Order of two Bloch levels at k = (1/2, 1/2, 0) in a body-centred tetragonal lattice with space group I4cm

A particle in the infinite continuum has H = −∇² + V, with

V = 0.3 C₁ − 0.4 C₂ + 0.4 C₃
C₁ = cos 2z
C₂ = sin 2z
C₃ = sin 2x sin y sin z − sin x sin 2y sin z

The coordinates are the phases bᵢ·r of the conventional cell's reciprocal basis, so ∇² = ∂x² + ∂y² + 0.75∂z², with energies in units of ħ²b₁²/2m. Reciprocal vectors G = (h, j, l) have integer entries with h + j + l even, and |G|² = h² + j² + 0.75l².

At Bloch vector k = (1/2, 1/2, 0), sector A is even under (x, y, z) → (−y, −x, z + π) and (−x, −y, z). Sector B is even under (y, x, z + π), and odd under (−x, −y, z). Bound their lowest levels, E_A and E_B, and Δ = E_B − E_A.

Bounds are rounded outwards (lower ones down, upper ones up), and each term in a sum's upper bound is rounded up. Percentages and bounds on Δ come from the printed numbers.

Term by term V ≥ −(0.3×1 + 0.4×1 + 0.4×2) = −1.5, and subdividing the cell proves V ≥ v = −1.07.

Sector A has symmetrized waves of kinetic energy 0.5, 2.5, 3.25, …, of which six are needed.

function | kinetic energy t | mean square
f₁ = cos(x/2 + y/2) | 0.5 | 1/2
f₂ = cos(3x/2 + y/2) sin z − cos(x/2 + 3y/2) sin z | 3.25 | 1/2
f₃ = cos(x/2 + y/2) cos 2z | 3.5 | 1/4
f₄ = cos(x/2 + y/2) sin 2z | 3.5 | 1/4
f₅ = cos(5x/2 − y/2) sin z − cos(x/2 − 5y/2) sin z | 7.25 | 1/2
f₆ = cos(5x/2 + 3y/2) sin z − cos(3x/2 + 5y/2) sin z | 9.25 | 1/2

C₁f₁ = f₃
C₂f₁ = f₄
C₃f₁ = −(1/4) f₂ + (1/4) f₅ − (1/4) f₆
Vf₁ = −0.1 f₂ + 0.3 f₃ − 0.4 f₄ + 0.1 f₅ − 0.1 f₆

So f₁ has energy θ = 0.5, and squared couplings (after normalization) w₂ = 0.1² = 0.01, w₃ = 0.3²/2 = 0.045, w₄ = 0.4²/2 = 0.08, w₅ = 0.1² = 0.01 and w₆ = 0.1² = 0.01. W = V − v is nonnegative with mean 1.07 in f₁, so Cauchy–Schwarz gives W ≥ |Wf₁⟩⟨Wf₁|/⟨f₁, Wf₁⟩ (Aronszajn). This rank-one term lifts the lowest level of −∇² + v from −0.57 to at least E, for any E between that and the next level, 1.43, at which Σ w/(t + v − E) ≤ 1.07²/(E + 0.57) − 1.07. At E = 0.432 the left side is 0.01/1.748 + 0.125/1.998 + 0.01/5.748 + 0.01/7.748 ≤ 0.0058 + 0.0626 + 0.0018 + 0.0013 = 0.0715 and the right is at least 0.0726, so E_A ≥ 0.432. V averages 0 in f₄, so f₁ + u f₄ has energy (0.5 − 0.4 u + 1.75 u²)/(1 + 0.5 u²), and u = 0.13 gives E_A ≤ 0.474.

Sector B starts at t = 0.5, 1.25, 1.25, …, of which seven are needed.

function | t | mean square
g₁ = sin(x/2 + y/2) | 0.5 | 1/2
g₂ = sin(3x/2 + y/2) sin z − sin(x/2 + 3y/2) sin z | 3.25 | 1/2
g₃ = sin(x/2 + y/2) sin 2z | 3.5 | 1/4
g₄ = sin(x/2 + y/2) cos 2z | 3.5 | 1/4
g₅ = sin(3x/2 − 3y/2) sin z | 5.25 | 1/4
g₆ = sin(5x/2 − y/2) sin z + sin(x/2 − 5y/2) sin z | 7.25 | 1/2
g₇ = sin(5x/2 + 3y/2) sin z − sin(3x/2 + 5y/2) sin z | 9.25 | 1/2

C₁g₁ = g₄
C₂g₁ = g₃
C₃g₁ = (1/4) g₂ − (1/2) g₅ + (1/4) g₆ − (1/4) g₇
Vg₁ = 0.1 g₂ − 0.4 g₃ + 0.3 g₄ − 0.2 g₅ + 0.1 g₆ − 0.1 g₇

Here θ = 0.5, and w₂ = 0.1² = 0.01, w₃ = 0.4²/2 = 0.08, w₄ = 0.3²/2 = 0.045, w₅ = 0.2²/2 = 0.02, w₆ = 0.1² = 0.01 and w₇ = 0.1² = 0.01. Now W has mean 1.07, and E = 0.17 lies between −0.57 and 0.18. The sum is 0.01/2.01 + 0.125/2.26 + 0.02/4.01 + 0.01/6.01 + 0.01/8.01 ≤ 0.005 + 0.056 + 0.005 + 0.002 + 0.002 = 0.070, against 1.07²/0.74 − 1.07 ≥ 0.477, so E_B ≥ 0.17. V averages 0 in g₃, so g₁ + u g₃ has energy (0.5 − 0.4 u + 1.75 u²)/(1 + 0.5 u²), and u = 0.13 gives E_B ≤ 0.48.

So far −0.304 ≤ Δ ≤ 0.048, which leaves the order open. Now let P project on a sector's n functions of least kinetic energy, listed above or not. Ritz's upper bound ignores the rest. Schur's lower bound keeps the couplings to them, but lowers V to −1.07 among them. Aronszajn's lowers W = V + 1.07 ≥ 0 to WP(PWP)⁻¹PW, and also bounds the second level, which Temple's inequality needs.

sector | n | Ritz (upper) | Schur | Aronszajn | Temple | (upper − best lower)/splitting | time
A | 1 | 0.500 | 0.428 | 0.433 | 0.333 | 1415% | 4 ms
A | 4 | 0.497 | 0.429 | 0.434 | 0.419 | 1331% | 5 ms
A | 9 | 0.4547 | 0.4512 | 0.4512 | 0.4428 | 74% | 6 ms
A | 21 | 0.45173 | 0.45161 | 0.45162 | 0.45110 | 2.3% | 8 ms
A | 49 | 0.45162893 | 0.45162829 | 0.45162829 | 0.45162204 | 0.014% | 13 ms
A | 108 | 0.45162832 | 0.45162831 | 0.45162831 | 0.45162830 | 0.00021% | 34 ms
B | 1 | 0.50 | 0.17 | 0.17 | no bound | 6971% | 5 ms
B | 3 | 0.500 | 0.423 | 0.428 | 0.118 | 1521% | 5 ms
B | 8 | 0.4548 | 0.4454 | 0.4455 | 0.3669 | 196% | 6 ms
B | 18 | 0.4484 | 0.4467 | 0.4467 | 0.4238 | 36% | 6 ms
B | 41 | 0.446908 | 0.446893 | 0.446893 | 0.446509 | 0.32% | 11 ms
B | 96 | 0.44689427 | 0.44689413 | 0.44689413 | 0.44688801 | 0.0030% | 28 ms

Hence −0.00473419 ≤ Δ ≤ −0.00473404, and B is lower. Among all the levels at this k (uncertified), E_A is band 2 and E_B is band 1.

First-order perturbation theory gives Δ = 0, missing the splitting. Second order gives 0.5 − 0.01/2.75 − 0.125/3 − 0.01/6.75 − 0.01/8.75 ≈ 0.452073 for A, which is provably too high, by about 9.4% of |Δ|. For B it gives 0.5 − 0.01/2.75 − 0.125/3 − 0.02/4.75 − 0.01/6.75 − 0.01/8.75 ≈ 0.447862, which is provably too high, by about 20% of |Δ|.

Against E_B ≈ 0.44689, at n = 8 the Ritz value, 0.45472, is 0.00783 too high and the Schur bound, 0.44540, is 0.00149 too low. The omitted part of the state has mean kinetic energy 6.1 and mean potential −0.2 (uncertified), where the bound assumes −1.07. Giving every omitted function the least of their kinetic energies, 4.5, makes the Schur bound 0.43958, which multiplies its error by 4.9. Using the floor −1.5 instead makes the Schur bound 0.44440, which multiplies its error by 1.7.